A spin-8 Bose gas with collision energies 0, 2, 8, 9, 9, 1, 4, 5, 6: bounds for all particle numbers

N bosons of spin f = 8 share one spatial mode, so each has 17 states. With n_F the number of pairs of total spin F = 0, 2, 4, 6, 8, 10, 12, 14, 16,
H = 2 n₂ + 8 n₄ + 9 n₆ + 9 n₈ + n₁₀ + 4 n₁₂ + 5 n₁₄ + 6 n₁₆.
Bound the ground-state energy E_N for every N, and the energy per pair e = lim 2E_N/N².

Bounds are rounded outwards (lower ones down, upper ones up), and the certificate's constant and x_F terms down. Gaps and percentages come from the printed numbers, and pair fractions are rounded to sum to 1.

The energy per pair is linear in the fractions x_F of pairs with each F, and any condensate bounds it from above. In one Zeeman state the x_F are squared Clebsch–Gordan coefficients, and the energies are about 6 for |8⟩, 5.516 for |7⟩, 5.052 for |6⟩, 4.059 for |5⟩, 5.496 for |4⟩, 5.938 for |3⟩, 6.005 for |2⟩, 5.396 for |1⟩ and 5.168 for |0⟩. The lowest has x = (0, 0, 0, 0, 0, 286/1035, 364/2001, 91/465, 2800/8091). Among all superpositions of two Zeeman states, the following have the two lowest interior minima. The state √p |6⟩ + √(1 − p) |−5⟩ has at most 5.0518 p² + 4.0589 (1 − p)² + 7.5960 p(1 − p), which is at most 4.014 at p = 0.172. The state √p |8⟩ + √(1 − p) |0⟩ has at most 6 p² + 5.1681 (1 − p)² + 6.3254 p(1 − p), which is at most 4.338 at p = 0.414. Varying all 17 amplitudes gives e ≤ 4.014, with x ≈ (0, 0.0623, 0, 0.0654, 0, 0.2782, 0.1969, 0.1481, 0.2491).

For k = 1, …, 16, the rank-k multipole's square, N + 2 Σ R_k(F) n_F with the 6j symbol R_k(F) = 17{8 8 F; 8 8 k}, isn't negative. So G_k = Σ R_k(F) x_F ≥ −1/(N − 1), which tends to 0. Minimizing over the x_F under such conditions bounds e from below. Start from e ≥ 0 at x₀ = 1, and each time impose the violated one that gains most. Only the closest runners-up are named, and bounds come from the unrounded minima.
1. G₅ = (−65208 x₀ − 28457 x₂ + 18326 x₄ + 24409 x₆ − 8844 x₈ − 21593 x₁₀ + 14586 x₁₂ + 5577 x₁₄ + 10816 x₁₆)/65208 is −1 there. Imposing G₅ ≥ 0 gives e ≥ 2.790, at x₁₀ = 102/253 and x₁₂ = 151/253. In its place, G₁ (which was −1.0) would give 2.049, G₉ (which was −1.0) would give 1.506 and G₁₅ (which was −1.0) would give 0.988.
2. G₂ = (2280 x₀ + 1999 x₂ + 1390 x₄ + 565 x₆ − 300 x₈ − 965 x₁₀ − 1126 x₁₂ − 415 x₁₄ + 1600 x₁₆)/2280 is −0.465 there. Imposing G₂ ≥ 0 gives e ≥ 3.381, at x₂ ≈ 0.337, x₁₂ ≈ 0.636 and x₁₆ ≈ 0.027. In its place, G₆ (which was −0.17) would give 3.246, G₇ (which was −0.058) would give 2.974 and G₁ (which was −0.045) would give 2.915.
3. G₇ = (−511290 x₀ − 27807 x₂ + 214705 x₄ − 106035 x₆ − 79875 x₈ + 162565 x₁₀ − 159159 x₁₂ + 200265 x₁₄ + 16900 x₁₆)/511290 is −0.215 there. Imposing G₇ ≥ 0 gives e ≥ 3.635, at x₂ ≈ 0.065, x₁₀ ≈ 0.292, x₁₂ ≈ 0.322 and x₁₆ ≈ 0.321. In its place, G₁₅ (which was −0.059) would give 3.596.
4. G₆ = (136344 x₀ + 33787 x₂ − 57638 x₄ − 14231 x₆ + 48156 x₈ − 12701 x₁₀ − 29146 x₁₂ + 47489 x₁₄ + 10816 x₁₆)/136344 is −0.054 there. Imposing G₆ ≥ 0 gives e ≥ 3.706, at x₂ ≈ 0.1344, x₁₀ ≈ 0.1919, x₁₂ ≈ 0.3408, x₁₄ ≈ 0.1153 and x₁₆ ≈ 0.2176. In its place, G₁₅ (which was −0.0077) would give 3.656.
5. G₁₅ ≈ −x₀ − 0.1754 x₂ + 0.4561 x₄ + 0.3371 x₆ + 0.0952 x₈ + 0.0121 x₁₀ + 0.0006 x₁₂ + 1×10⁻⁵ x₁₄ + 3×10⁻⁸ x₁₆ is −0.0210 there. Imposing G₁₅ ≥ 0 gives e ≥ 3.814, at x₂ ≈ 0.0223, x₁₀ ≈ 0.3118, x₁₂ ≈ 0.2090, x₁₄ ≈ 0.1188 and x₁₆ ≈ 0.3381. In its place, G₃ (which was −0.037) would give 3.721.
6. G₉ = (−17480 x₀ + 5175 x₂ + 690 x₄ − 3915 x₆ + 5084 x₈ − 5309 x₁₀ + 5110 x₁₂ + 2761 x₁₄ + 64 x₁₆)/17480 is −0.0070 there. Imposing G₉ ≥ 0 gives e ≥ 3.815, at x₂ ≈ 0.030, x₄ ≈ 0.003, x₁₀ ≈ 0.304, x₁₂ ≈ 0.215, x₁₄ ≈ 0.122 and x₁₆ ≈ 0.326.
All 16 now hold. As Σ x_F = 1,
2 x₂ + 8 x₄ + 9 x₆ + 9 x₈ + x₁₀ + 4 x₁₂ + 5 x₁₄ + 6 x₁₆ ≥ 3.8158 + 6.103 G₅ + 1.38 G₂ + 2.555 G₆ + 5.923 G₁₅ + 0.1466 G₉ + 4.4218 x₀ + 0.8603 x₆ + 4.6846 x₈,
so for every N, 3.8158 N(N − 1) − 16.1076 N ≤ 2E_N ≤ 4.014 N(N − 1). This certificate is rounded.

Unrounded, the best condensate has, for k ≤ 8, G₁ ≈ 0.13, G₂ ≈ 0.0037, G₃ ≈ 0.079, G₄ ≈ 0.17, G₅ ≈ 0.0032, G₆ ≈ 0.012, G₇ ≈ 0.076, G₈ ≈ 0.074. With its energy rounded up to 4.014, the excess of 0.1982 over 3.8158 comes from the certificate's terms (multiplier times value in the unrounded state), led by 5.923·0.0146 for G₁₅ (44%), 0.8603·0.0654 for x₆ (28%), 2.555·0.0120 for G₆ (15%), 6.103·0.00317 for G₅ (10%) and 1.38·0.00367 for G₂ (3%).

Any q of the bosons have at least the q-particle ground energy, so that energy per pair also bounds e. It can be taken for the plain H, or after subtracting the best multiples of the G_k.
q | levels | e ≥, plain | e ≥, with G_k | gap | time
2 | 9 | 0.000 | 3.815 | 15% | 4 ms
3 | 41 | 2.327 | 3.817 | 15% | 0.4 s
4 | 177 | 2.658 | 3.818 | 15% | 2 s
Gaps are shares of 16/3 − 4.014, the gain over the mean pair energy. So 3.818 ≤ e ≤ 4.014, with the lower bound from the row q = 4, whose own certificate isn't printed. With the energy capped at that upper bound, the linear program proves that the optimal condensate has x₀ ≤ 0.038 and a spin per boson, √(72 G₁), of at most 4.93.

At finite N, the bounds on E_N are:
N | ≥ (same certificate) | ≥ (linear program at this N) | ≤ (diagonalization) | ≤ (condensate)
4 | −9.4 | 6.5 | 16.0 | 24.1
5 | −2.2 | 16.8 | 32.0 | 40.2
6 | 8.9 | 30.7 | 48.6 | 60.3
8 | 42.4 | 69.2 | 98.8 | 112.4